Partition function of an Ising antiferromagnet on a random graph

Spins σ = ±1 on sites a to j have H = −ΣJσσ′ over 18 bonds.
J = −1: ad, af, bd, bg, bh, bj, cd, ch, cj, df, dg, dh, ef, eg, ej, fg, hi, ij
Bound ln Z at kT = 2.

Bounds are rounded outwards (lower ones down, upper ones up), and the gaps between them come from the printed numbers.

As a trial state, keep only the tree af, bg, bj, cd, cj, ej, fg, hi, ij. Correlations multiply along it, with t = tanh(1/2) = 0.4621, so the other bonds' J⟨σσ⟩ are: ad via fgbjc, −t⁶; bd via jc, t³; bh via ji, t³; ch via ji, t³; df via cjbg, t⁵; dg via cjb, −t⁴; dh via cji, −t⁴; ef via jbg, −t⁴; eg via jb, t³. Gibbs–Bogoliubov adds (4t³ − 3t⁴ + t⁵ − t⁶)/T to 10 ln 2 + 9 ln cosh(1/2), so ln Z ≥ 8.147. Retuning the tree's correlations gives 8.238, with bj moving most, to −0.72.

If a random tree contains each bond with probability ρ, then H is the mean of tree models with couplings J/ρ, and convexity bounds ln Z from above. With the two trees
ad, bd, bh, ch, cj, df, eg, ej, ij
af, bg, bj, cd, dg, dh, ef, fg, hi
equally likely, ln Z ≤ 10 ln 2 + 9 ln cosh(1) ≤ 10.836. Over all 7,201 spanning trees, ρ is the effective resistance: it runs from about 0.39 on bd to about 0.63 on hi. The unrounded values give 10.880.

Any n sites can hold Σρ ≤ n − 1, and within that limit the best ρ evens out |J|/ρ. The densest part is the whole graph, with Σ|J| = 18 for nine tree bonds. So ln Z ≤ 10 ln 2 + 9 ln cosh(1) ≤ 10.836, whatever the signs.

Splitting Z by the relative signs of some spins merges them into one, which feels the sum of their fields. Each line bounds one branch's ln Z with its own best ρ, after any constant ΣJσσ′/T among the merged spins.
b = d: field −a − c − f − 2g − 2h − j; −1/2 + 9 ln 2 + 6 ln cosh(13/12) + 2 ln cosh(1) ≤ 9.5978
b = −d: field a + c + f − j; 1/2 + 9 ln 2 + 6 ln cosh(5/6) + 2 ln cosh(3/4) ≤ 9.1341
b = d = f: field −2a − c − e − 3g − 2h − j; −1 + 8 ln 2 + ln cosh(3/2) + 4 ln cosh(9/8) + 2 ln cosh(1) ≤ 8.3965
b = d = −f: field −c + e − g − 2h − j; 8 ln 2 + 6 ln cosh(1) ≤ 8.1479
b = −d = f: field c − e − g − j; 1 + 8 ln 2 + 4 ln cosh(7/8) + 2 ln cosh(3/4) ≤ 8.4301
b = −d = −f: field 2a + c + e + g − j; 8 ln 2 + ln cosh(1) + 4 ln cosh(7/8) + 2 ln cosh(3/4) ≤ 7.8638
b = d = f = j: field −2a − 2c − 2e − 3g − 2h − i; −3/2 + 7 ln 2 + 2 ln cosh(3/2) + 2 ln cosh(5/4) + 2 ln cosh(1) ≤ 7.2020
b = d = f = −j: field −2a − 3g − 2h + i; −1/2 + 7 ln 2 + ln cosh(3/2) + 3 ln cosh(1) + 2 ln cosh(1/2) ≤ 6.7491
b = d = −f = j: field −2c − g − 2h − i; −1/2 + 7 ln 2 + 2 ln cosh(5/4) + ln cosh(1) + 2 ln cosh(1/2) ≤ 6.2976
b = d = −f = −j: field 2e − g − 2h + i; 1/2 + 7 ln 2 + 4 ln cosh(1) + ln cosh(1/2) ≤ 7.2073
b = −d = f = j: field −2e − g − i; 1/2 + 7 ln 2 + 2 ln cosh(1) + 3 ln cosh(1/2) ≤ 6.5800
b = −d = f = −j: field 2c − g + i; 3/2 + 7 ln 2 + ln cosh(1) + 2 ln cosh(3/4) + 2 ln cosh(1/2) ≤ 7.5426
b = −d = −f = j: field 2a + g − i; −1/2 + 7 ln 2 + ln cosh(1) + 5 ln cosh(1/2) ≤ 5.3864
b = −d = −f = −j: field 2a + 2c + 2e + g + i; 1/2 + 7 ln 2 + 4 ln cosh(1) + 2 ln cosh(3/4) ≤ 7.6037
The table sums Z over these branches and those of further splits, giving each its own retuned tree for the lower bound. The spins are picked greedily for the upper bound, in an untimed search. Gaps are relative to ln Z − 10 ln 2, which by enumeration is 1.812.
spins merged | ln Z ≥ | ln Z ≤ | gap | time
bd | 8.441 | 10.086 | 91% | 0.1 s
bdf | 8.555 | 9.621 | 59% | 0.2 s
bdfj | 8.671 | 9.096 | 23% | 0.2 s
bdfje | 8.691 | 8.903 | 12% | 0.3 s
bdfjeh | 8.743 | 8.744 | 0.055% | 0.05 s

Of six rings of 3 bonds, all are frustrated; of ten rings of 4 bonds, none is frustrated. Enumeration gives the levels −10 (×14), −8 (×18), −6 (×62), −4 (×156), … and ln Z = 8.743. Bethe's choice ρ = 1 gives 9.094, which the bounds already show to be too high. At other temperatures, without branching, ln Z is bounded as follows.
T | tree ≥ | exact | reweighted ≤
8 | 7.00 | 7.06 | 7.21
4 | 7.22 | 7.43 | 8.02
1 | 12.34 | 12.89 | 18.86
1/2 | 22.10 | 22.66 | 36.70